Two-sided bounds for a Dirac particle in the Tietz potential

In the continuum in two dimensions (ħ = c = 1, unit mass), the radial Dirac equations are G′ + κG/r = (1 + E − V)F and F′ − κF/r = (1 − E + V)G, with V = −0.3/(r(1 + 0.02r)²). The less singular solution is taken at r = 0. Bound the lowest level above −1 for κ = −1/2, κ = −3/2 and κ = 1/2. Errors are relative to the binding energy 1 − E.

Bounds are rounded outwards (lower ones down, upper ones up). Errors come from the printed numbers.

Eliminating F shows that Q = ∫[(G′ + κG/r)²/(1 + E − V) + (1 − E + V)G²] dr vanishes on an eigenfunction. Its denominator is positive for E > −1, as V ≤ 0. Completing the square with any guess y(r) for −F/G gives Q ≥ ∫(1 + y²)(L − E)G² dr, where L = V + (1 − y² + y′ − 2κy/r)/(1 + y²). So E ≥ inf L. Since Q falls as E rises, any G with Q < 0 at a trial energy under 1 puts a level below it (Talman's minimax). Averages are taken in G². From a simple start, and with coefficients from convex optimization, each step adds the term that does best and can be rounded and proved in interval arithmetic, with near ties going to the shorter formula. A few of the others, picked by rank, are compared with it, using unrounded and uncertified optima. The tables give L at a few radii, the lower bound's error, and the time to round and prove it. Errors are measured from the middle of a validated node count's interval.

Take κ = −1/2. As V ≥ −0.3/r, E ≥ √(1 − (0.3/0.5)²) ≥ 0.800 (6.1%).
1. With y = 1/3, L = V + (8/9 + 1/(3r))/(10/9) ≥ 0.8, tightest at r = ∞.
2. Adding 1/(5 + r) removes 89% of the error. That gain would be 99% as large with e^(−0.2r) and 18% with r/√(0.04 + r²). With y = 0.3237 + 0.054/(5 + r), y′ + y/r = 0.3237/r + 0.27/(r(5 + r)²) and L ≥ 0.8102, tightest at r ≈ 0.60 and ∞.
3. Adding r e^(−0.2r) removes 97% of the error. That gain would be 92% as large with e^(−0.5r) and 35% with r/(1 + r²). With y = 0.3226 + 0.0537/(5 + r) + 0.001782r e^(−0.2r), y′ + y/r = 0.3226/r + 0.2685/(r(5 + r)²) + 0.0003564(10 − r)e^(−0.2r) and L ≥ 0.811458, tightest at r ≈ 0.18 and 1.9.
4. Adding r/√(4 + r²) removes 37% of the error. That gain would be 31% as large with r/(4 + r²) and 6.8% with r e^(−5r). With y = 0.3234 + 0.04967/(5 + r) + 0.0021r e^(−0.2r) − 0.00086r/√(4 + r²), y′ + y/r = 0.3234/r + 0.24835/(r(5 + r)²) + 0.00042(10 − r)e^(−0.2r) − 0.00086(8 + r²)/(4 + r²)^(3/2) and L ≥ 0.81147, tightest at r ≈ 0.44 and 2.7.
A node count gives 0.81149072 < E < 0.81149073.
step | L(0.09) | L(0.47) | L(1.2) | L(2.6) | L(5) | error | time
1 | 0.812 | 0.812 | 0.812 | 0.811 | 0.810 | 6.1% | 20 ms
2 | 0.8168 | 0.8103 | 0.8108 | 0.8123 | 0.8139 | 0.68% | 0.1 s
3 | 0.811471 | 0.811471 | 0.811470 | 0.811478 | 0.811877 | 0.017% | 0.2 s
4 | 0.811485 | 0.811472 | 0.811488 | 0.811471 | 0.811722 | 0.011% | 0.4 s
G = √r e^(−0.69r) has ⟨V⟩ ≈ −0.402494 and ⟨0.69²/(1.8199 − V)⟩ ≈ 0.222312, whose sum is below −0.1801, so E ≤ 0.8199 (4.5%). G = r^0.4 e^(−0.599r) has ⟨V⟩ ≈ −0.4377596312 and ⟨(0.1/r + 0.599)²/(1.811491 − V)⟩ ≈ 0.2492504163, whose sum is below −0.188509, so E ≤ 0.811491 (0.00015%). The Schrödinger equation gives about 0.8314, rest mass included, which these bounds exclude even without the node count.

Take κ = −3/2. As V ≥ −0.3/r, E ≥ √(1 − (0.3/1.5)²) ≥ 0.9797 (85%).
1. With y = 0.102, L = V + (0.989596 + 0.306/r)/1.010404 ≥ 0.9794, tightest at r = ∞.
2. Adding 1/(50 + r) removes 99.8% of the error. That gain would be 99.6% as large with e^(−0.02r). With y = 0.0666 + 1.7211/(50 + r), y′ + 3y/r = 0.1998/r + 3.4422(75 + r)/(r(50 + r)²) and L ≥ 0.989026, tightest at r ≈ 9.9.
3. Adding r e^(−0.05r) removes 99% of the error. That gain would be 99.7% as large with e^(−0.02r). With y = 0.06954 + 1.57403/(50 + r) − 0.00007637r e^(−0.05r), y′ + 3y/r = 0.20862/r + 3.14806(75 + r)/(r(50 + r)²) + 0.0000038185(r − 80)e^(−0.05r) and L ≥ 0.98904144, tightest at r ≈ 5.8 and 17.
A node count gives 0.989041594 < E < 0.989041595.
step | L(2) | L(5.3) | L(9.6) | L(16) | L(30) | error | time
1 | 0.9921 | 0.9903 | 0.9890 | 0.9876 | 0.9856 | 88% | 20 ms
2 | 0.989078 | 0.989041 | 0.989026 | 0.989044 | 0.989162 | 0.14% | 0.1 s
3 | 0.98904193 | 0.98904145 | 0.98904152 | 0.98904146 | 0.98904535 | 0.0014% | 0.2 s
G = r^(3/2) e^(−0.19r) has ⟨V⟩ ≈ −0.02882743 and ⟨0.19²/(1.989066 − V)⟩ ≈ 0.01789274, whose sum is below −0.010934, so E ≤ 0.989066 (0.22%). G = r^1.44 e^(−0.185r) has ⟨V⟩ ≈ −0.029357560 and ⟨(0.06/r + 0.185)²/(1.9890457 − V)⟩ ≈ 0.018403187, whose sum is below −0.0109543, so E ≤ 0.9890457 (0.037%).

Take κ = 1/2.
1. With y = −1.7 + 1.792r/(0.5 + r), y′ − y/r = 1.7/r − 7.168r/(1 + 2r)² and L ≥ 0.9829, tightest at r ≈ 3.3 and ∞.
2. Adding r/(20 + r) removes 83% of the error. That gain would be 98% as large with 1/(5 + r). With y = −1.95 + 2.072r/(0.5 + r) − 0.044r/(20 + r), y′ − y/r = 1.95/r − 8.288r/(1 + 2r)² + 0.044r/(20 + r)² and L ≥ 0.98656, tightest at r ≈ 9.7.
3. Adding r/√(0.25 + r²) removes 75% of the error. That gain would be 81% as large with r/(1 + r²). With y = −2.47 + 2.049r/(0.5 + r) − 0.036r/(20 + r) + 0.53724r/√(0.25 + r²), y′ − y/r = 2.47/r − 8.196r/(1 + 2r)² + 0.036r/(20 + r)² − 4.29792r²/(1 + 4r²)^(3/2) and L ≥ 0.98711, tightest at r ≈ 2.8 and 8.6.
A node count gives 0.987296 < E < 0.987297.
step | L(1) | L(4.4) | L(8.5) | L(14) | L(30) | error | time
1 | 1.0246 | 0.9835 | 0.9861 | 0.9872 | 0.9872 | 35% | 0.1 s
2 | 0.99652 | 0.98682 | 0.98658 | 0.98667 | 0.98724 | 5.8% | 0.2 s
3 | 0.99440 | 0.98717 | 0.98711 | 0.98720 | 0.98748 | 1.5% | 0.5 s
G = r^(3/2) e^(−0.21r) has ⟨V⟩ ≈ −0.0326202 and ⟨(2/r − 0.21)²/(1.98781 − V)⟩ ≈ 0.0204267, whose sum is below −0.01219, so E ≤ 0.98781 (4.0%). G = r^1.19 e^(−0.176r) has ⟨V⟩ ≈ −0.0349883 and ⟨(1.69/r − 0.176)²/(1.98742 − V)⟩ ≈ 0.0224061, whose sum is below −0.01258, so E ≤ 0.98742 (0.97%).

Without the node counts, the best bounds above put E(−3/2) − E(−1/2) between 0.177550 and 0.177576, and E(1/2) − E(−3/2) between −0.00194 and −0.00162, which fixes the sign of this spin–orbit splitting.